Entropy of a three-state model with anisotropic exclusions on the square lattice

Each site of the infinite square lattice is in one of the states a, b, c. Neighbours along x may not form the pairs ac, bb or cc, and neighbours along y may not form the pairs aa or cc, in either order. All allowed configurations have weight 1. Bound κ = lim Z^(1/N), where Z sums these weights on a rectangle of N sites with free boundaries. The entropy per site is ln κ.

Bounds are rounded outwards (lower ones down, upper ones up), and the gaps between them come from the printed numbers.

Let λₙ and μₙ be the growth factors of Z per row on an open strip and on a cylinder, with rows of n sites along y. Building Z column by column instead uses a matrix S that is symmetric, because the weights are mirror symmetric. Rayleigh's principle for S, with half of a strip as trial vector, gives κ^(n−m) ≥ λₙ/λₘ for odd m < n, and tr Sⁿ gives κⁿ ≤ μₙ for even n (Calkin–Wilf).

Each growth factor is the top eigenvalue of a transfer matrix T. Rows equivalent under spatial symmetry form one class. Entry (i, j) sums the weights of all rows of class j that can follow one of class i. Rows that are forbidden, or that nothing can follow, are left out.

Strip of 1, on a, b, c: T = [1 1 0; 1 0 1; 0 1 0] has the characteristic factor x³ − x² − 2x + 1, so λ₁ ≈ 1.8019.
Strip of 2, on ab, ac, bb, bc: T = [1 1 0 1; 1 0 1 0; 0 2 0 0; 1 0 0 1] has the characteristic factor x³ − 2x² − 3x + 5, so λ₂ ≈ 2.3772. Closing it changes nothing, so μ₂ = λ₂.
Strip of 3, on aba, abb, abc, aca, acb, bab, bac, bbb, bbc, bcb, cac, cbc: T = [0 0 0 1 2 1 0 0 0 1 0 0; 0 0 0 1 1 0 1 0 0 0 0 0; 0 0 0 0 1 1 0 0 0 1 0 0; 1 2 0 0 0 0 0 1 0 0 0 0; 1 1 1 0 0 0 0 0 1 0 0 0; 1 0 2 0 0 0 0 0 0 0 1 1; 0 1 0 0 0 0 1 0 1 0 0 0; 0 0 0 1 0 0 0 0 0 0 1 0; 0 0 0 0 1 0 1 0 0 0 0 0; 1 0 2 0 0 0 0 0 0 0 0 1; 0 0 0 0 0 1 0 1 0 0 0 0; 0 0 0 0 0 1 0 0 0 1 0 0] maps (31, 13, 20, 18, 20, 27, 8, 8, 8, 24, 10, 14) to (109, 46, 71, 65, 72, 95, 29, 28, 28, 85, 35, 51), so 28/8 ≤ λ₃ ≤ 51/14. Numerically, λ₃ ≈ 3.5521.
Cylinder of 3, on abb, abc, bbc: T = [0 2 0; 1 1 1; 0 2 0] has the characteristic factor x² − x − 4, so μ₃ = (1 + √17)/2 ≈ 2.5616.
Cylinder of 4, on abab, abac, abbb, abbc, abcb, acac, acbc, bbbb, bbbc, bcbc: T = [1 0 0 0 2 1 2 0 0 1; 0 1 1 2 0 0 0 0 1 0; 0 1 0 0 0 1 1 0 0 0; 0 1 0 2 0 0 0 0 0 0; 1 0 0 0 2 0 1 0 0 1; 1 0 2 0 0 0 0 1 0 0; 1 0 1 0 1 0 0 0 1 0; 0 0 0 0 0 2 0 0 0 0; 0 1 0 0 0 0 1 0 0 0; 1 0 0 0 2 0 0 0 0 1] maps (260, 29, 51, 11, 216, 86, 120, 37, 32, 190) to (1208, 134, 235, 51, 1002, 399, 559, 172, 149, 882), so 235/51 ≤ μ₄ ≤ 559/120. Numerically, μ₄ ≈ 4.6431.

Each eigenvalue lies between a Rayleigh quotient and the largest ratio (Tv)ᵢ/vᵢ of a positive vector (Collatz–Wielandt), and what follows uses those enclosures unrounded, or the exact values. The table takes the best m, and gives the least gap so far in ln κ over the entropy, Δ ≈ 0.381 per site.
n | m | κ ≥ | κ ≤ | gap/Δ | time
2 | 1 | 1.3192 | 1.5419 | 41% | <0.01 s
3 | 1 | 1.4040 | – | 25% | <0.01 s
4 | 3 | 1.4339 | 1.4680 | 6.2% | <0.01 s
5 | 3 | 1.4518 | – | 2.9% | <0.01 s
6 | 5 | 1.4592 | 1.4646 | 0.97% | 0.01 s
7 | 5 | 1.4622 | – | 0.43% | 0.01 s
8 | 7 | 1.46349 | 1.46432 | 0.15% | 0.09 s
9 | 7 | 1.46398 | – | 0.061% | 0.1 s
10 | 9 | 1.46416 | 1.46430 | 0.025% | 2 s
11 | 9 | 1.464242 | – | 0.010% | 2 s
12 | 11 | 1.464268 | 1.464290 | 0.0039% | 16 s

Parity matters here: λ₃/λ₂ = 1.494 exceeds κ and μ₃^(1/3) = 1.368 is below κ. The trial vector may also weight the states a, b, c along each side of the strip: (4, 30, 5) lifts √(λ₃/λ₁) from 1.4040 to 1.4441, and (1, 30, 1) lifts √(λ₅/λ₃) from 1.4518 to 1.4623. Strips and cylinders with rows along x give 1.437 ≤ κ ≤ 1.485 up to n = 8.

Altogether 0.381355 ≤ ln κ ≤ 0.381371. With activities exp(∓0.01) for state a, μ₁₂ gives κ ≤ 1.460179 and κ ≤ 1.468430. By convexity, with κ ≥ 1.464268, its share ρ of the sites obeys 0.2796 ≤ ρ ≤ 0.2839.